The transverse-field Ising model on a closed ladder of 3 rungs with crossed diagonals, at Γ = 0.5

With Pauli matrices on 6 sites, H = C − Γ Σ Xᵢ and C = Σ J ZᵢZⱼ over 15 bonds:
J = 2 on 1–4, 2–3, 5–6
J = 1 on 1–2, 2–5, 2–6, 3–5, 4–5
J = −1 on 1–3, 1–5, 1–6, 2–4, 3–4, 3–6, 4–6
Bound the lowest energy E₀.

Bounds are rounded outwards (lower ones down, upper ones up), and the values g(b) are rounded down before they are summed. Errors come from the printed bounds.

C is least, −8, in 12 configurations, such as {2,4} down, which frustrates 3–4, 3–5, 4–6, 5–6. So −8 − 6×0.5 = −11 ≤ E₀ ≤ −8. Give each site half of its bonds' energy, of size at most ½Σ|J|. Xᵢ anticommutes with that, so E₀ ≥ −6×√(0.5² + 3²) ≥ −18.249. That ignores frustration. Sharing out only 0.1C, and bounding the rest by C's minimum, E₀ ≥ −0.9×8 − 6×√(0.5² + 0.3²) ≥ −10.699.

No off-diagonal element is positive, so E₀ ≥ min Hψ/ψ over configurations, for any ψ > 0 (Barta). Take ψ = r^(C/2) with r = 0.62. If flipping site i raises C by 2bᵢ, then Hψ/ψ = Σ g(bᵢ) with g(b) = −b/2 − 0.5×0.62ᵇ, which is at least −3.029 at b = 6, −2.074 at 4, −1.193 at 2, −0.5 at 0, −0.301 at −2, −1.384 at −4, −5.803 at −6. The worst configuration at each value of C:
C | configurations | down spins of the worst | Hψ/ψ
−8 | 12 | {2,4} | 2g(6) + 2g(2) + 2g(0) ≥ −9.444
−4 | 6 | {2} | 2g(4) + 2g(2) + 2g(−2) ≥ −7.136
0 | 20 | {1,3} | 4g(2) + 2g(−4) ≥ −7.54
4 | 24 | {1} | g(4) + g(0) + 3g(−2) + g(−6) ≥ −9.28
12 | 2 | {1,4} | 6g(−4) ≥ −8.304
So Barta's bound is E₀ ≥ −9.444.

The eigenvector certifies −9.22385 ≤ E₀ ≤ −9.22384. It has mean X ≈ 0.48, and weight ≈ 0.96 on the 12 minima of C. Optimized Barta and Rayleigh bounds, with sizes counted after symmetry, and errors from that upper end relative to the 1.22384 that it gains below −8:
  log ψ ∝ C (1 parameter): −9.439 (18%) and −9.192 (2.6%)
  a weight per bond (9 parameters): −9.236 (0.99%) and −9.2222 (0.13%)
  + any function of each bᵢ (18 parameters): −9.22449 (0.053%) and −9.22357 (0.022%)
Minimizing ⟨H⟩ subject only to ⟨O†O⟩ ≥ 0 needs no enumeration. It gives −11.250 (166%; 30 moments) with O spanned by 1 and single Paulis, −9.733 (42%; 69 moments) with bond ZZ too and −9.22385 (<0.01%; 271 moments, 0.2 s) with all bond strings.

The two simple lower bounds at other fields, each retuned, with wC shared out among the sites and the rest bounded by C's minimum:
Γ | w | anticommutation ≥ | r | Barta ≥ | E₀ ≤
0.25 | 0.05 | −9.35 | 0.55 | −8.67 | −8.55
1 | 0.15 | −13.38 | 0.713 | −11.28 | −10.84
3 | 0.5 | −24.13 | 0.8603 | −20.88 | −20.11
10 | 1 | −62.65 | 0.9521 | −61.03 | −60.61